18 spin-polarized fermions on Haldane's sphere at 2l = 33 with Gaussian repulsion in the n = 2 level

N = 18 spin-polarized fermions share the 34 orbitals of one Landau level on a sphere, a finite shell with l = 33/2. That is the value 2l = 2 N − 3 of the Moore–Read ν = 1/2 state. With n_m the number of pairs of angular momentum 2l − m (m odd), and Haldane's pseudopotentials V_m as coefficients,
H = 0.587 n₁ + 0.484 n₃ + 0.4 n₅ + 0.33 n₇ + 0.273 n₉ + 0.227 n₁₁ + 0.189 n₁₃ + 0.159 n₁₅ + 0.135 n₁₇ + 0.116 n₁₉ + 0.101 n₂₁ + 0.089 n₂₃ + 0.08 n₂₅ + 0.073 n₂₇ + 0.069 n₂₉ + 0.066 n₃₁ + 0.065 n₃₃.
These are the rounded values for exp(−r²/18) in the n = 2 Landau level, with r the chord in magnetic lengths ℓ and radius √(29/2). There is no neutralizing background. Bound the ground-state energy E.

Bounds are rounded outwards (lower ones down, upper ones up), and the certificate's constant down. Gaps come from the printed numbers.

The 17 numbers n_m ≥ 0 sum to 153. Spread evenly over the pair states they give 43.836, the mean energy of all 2.2×10⁹ states. The occupations 0001111111110000000000111111111000 of the L_z orbitals give E ≤ 42.462. An unrestricted determinant (0.9 s) gives E ≤ 42.408. Gaps to the best upper bound are given as shares of the 1.428 gained below that mean.

Minimizing ⟨H⟩ over mean n_m, under conditions that every state obeys, bounds E from below. The rank-k density multipole has the square G_k = 18 + 2 Σ R_k(m) n_m ≥ 0, where the 6j symbol in R_k(m) = 34(−1)^m{33/2 33/2 33−m; 33/2 33/2 k} makes it a polynomial in x = (33 − m)(34 − m)/577.5 − 1: R₁ = x, R₂ = (1155 x² + 2 x − 385)/768. The 16 holes form h_m = n_m − (1/17) w_m ≥ 0 pairs in a channel of w_m states, so n₁ ≥ 65/17, n₃ ≥ 61/17, n₅ ≥ 57/17 and so on.
With G₁ alone, the minimum 37.540 has n₉ ≈ 61.09 and n₁₁ ≈ 91.91, where R₁ ≈ 0.039, −0.124 and G₁ = 0. Dually, with rounded multipliers, every V_m ≥ 0.2619 + 0.2826 R₁, and Σ R_k n_m ≥ −9, so E ≥ 153·0.2619 − 9·0.2826 ≥ 37.527.
With G₁ and G₂ alone, the minimum 41.867 has n₅ = 540/29, n₇ ≈ 96.92 and n₃₃ ≈ 37.46, where R₂ ≈ −0.252, −0.431, 1.000 and G₁ = G₂ = 0. Dually, again with rounded multipliers, every V_m ≥ 0.2955 + 0.3012 R₁ + 0.0707 R₂, so E ≥ 153·0.2955 − 9·0.3719 ≥ 41.864.
With G₁, …, G₃ alone, the minimum 42.134 has n₃ ≈ 51.45, n₉ ≈ 10.17, n₁₃ ≈ 67.13 and n₂₇ ≈ 24.26, where R₃ ≈ −0.346, −0.063, 0.358, −0.601 and G₁ = G₂ = G₃ = 0.
With G₁, …, G₅ alone, the minimum 42.153 has n₁ ≈ 3.46, n₃ ≈ 39.49, n₇ ≈ 25.72, n₁₃ ≈ 51.14, n₂₃ ≈ 27.38 and n₂₇ ≈ 5.82, where R₅ ≈ −0.337, −0.213, 0.332, −0.349, 0.393, −0.153 and G₁ = G₂ = G₃ = G₄ = G₅ = 0.
Each row gives the bound, and the multipole that its minimum violates most, both from unrounded n_m.
conditions | E ≥ | gap | worst multipole | time
G_k, k ≤ 1 | 37.540 | 341% | G₂ = −131 | <1 ms
G_k, k ≤ 2 | 41.867 | 38% | G₃ = −132 | 1 ms
G_k, k ≤ 3 | 42.134 | 19% | G₁₂ = −57 | 2 ms
G_k, k ≤ 4 | 42.134 | 19% | G₁₂ = −57 | 2 ms
G_k, k ≤ 5 | 42.153 | 18% | G₁₂ = −39 | 3 ms
G_k, k ≤ 6 | 42.153 | 18% | G₁₂ = −39 | 3 ms
G_k, k ≤ 8 | 42.153 | 18% | G₁₂ = −39 | 4 ms
G_k, k ≤ 10 | 42.153 | 18% | G₁₂ = −39 | 5 ms
G_k, k ≤ 12 | 42.161 | 17% | G₂₄ = −13 | 10 ms
G_k, k ≤ 16 | 42.162 | 17% | G₂₀ = −17 | 10 ms
G_k, k ≤ 20 | 42.163 | 17% | G₂₄ = −8.4 | 20 ms
G_k, k ≤ 28 | 42.164 | 17% | G₃₂ = −1.9 | 40 ms
G_k, k ≤ 33 | 42.164 | 17% | all ≥ 0 | 40 ms
all G_k, holes | 42.165 | 17% | all ≥ 0 | 50 ms
Onsager's choice, subtracting the potential's own multipole expansion, gives 42.108 (gap 21%).

A rounded certificate for the full linear program subtracts
0.15055 G₁ + 0.03636 G₂ + 0.0025 G₃ + 0.00015 G₅ + 0.00007 G₁₀ + 0.00026 G₁₁ + 0.00037 G₁₂ + 0.00012 G₁₅ + 0.00016 G₂₀ + 0.00003 G₂₂ + 0.00011 G₂₄ + 0.00003 G₂₇ + 0.00017 h₁₉ + 0.00052 h₂₁ + 0.00045 h₂₉ + 0.00061 h₃₁
from H, leaving the constant −3.431308 and pair energies ≥ 0.298006. So E ≥ 153·0.298006 − 3.431308 ≥ 42.163. The best trial state's excess of 0.245 over that sits, by unrounded values, in G₁ (54%), G₂ (34%) and G₃ (4%), with the other 8% in smaller terms. The unrounded certificate, which isn't printed, proves the stronger 42.165.

For cubic O, O†O + OO† has no three-body part, so it constrains the n_m too. Its positivity for O = a†a†a† (T1: 45 blocks up to 6×6, 0.1 s) gives 42.172 (gap 17%). Adding O = a†a†a (T2: 49 blocks up to 17×17, 0.3 s) gives 42.189 (gap 15%). In all, 42.189 ≤ E ≤ 42.408, with the lower bound from the run with T2, whose own certificate isn't printed.

The mean n_m for m ≤ 19 at each optimum, and the structure factor from all the unrounded n_m (uncertified):
m | x | spread evenly | linear program | + T1, T2 | best trial
1 | 0.83 | 17.73 | 12.43 | 10.49 | 15.81
3 | 0.61 | 16.64 | 20.83 | 19.65 | 12.46
5 | 0.41 | 15.55 | 5.37 | 16.76 | 14.90
7 | 0.22 | 14.45 | 16.33 | 15.25 | 16.94
9 | 0.04 | 13.36 | 28.31 | 13.94 | 16.18
11 | −0.12 | 12.27 | 5.26 | 12.58 | 14.54
13 | −0.27 | 11.18 | 15.70 | 11.79 | 12.75
15 | −0.41 | 10.09 | 10.39 | 10.45 | 9.94
17 | −0.53 | 9.00 | 11.49 | 8.94 | 7.46
19 | −0.64 | 7.91 | 1.71 | 7.54 | 6.01
G_k/18 for k = 1, …, 12, linear program: 0, 0, 0, 1.69, 0, 0.17, 1.05, 0.41, 2.33, 0, 0, 0.
+ T1, T2: 0.00, 0.01, 0.07, 0.57, 0.65, 0.92, 0.98, 0.83, 0.79, 0.63, 0.52, 0.46.
Best trial: 0.05, 0.13, 0.21, 1.45, 0.33, 0.48, 0.42, 0.47, 0.50, 0.64, 0.57, 0.61.

Adding ⟨H⟩ ≤ 42.408 and extremizing each quantity proves that every ground state has 7.90 ≤ ⟨n₁⟩ ≤ 20.82, 8.05 ≤ ⟨n₃⟩ ≤ 27.22, 1.18 ≤ ⟨G₄⟩ ≤ 35.95 and G₁ ≤ 1.46. As L(L + 1) = 288.75 G₁, its angular momentum is L ≤ 20, out of a possible 144.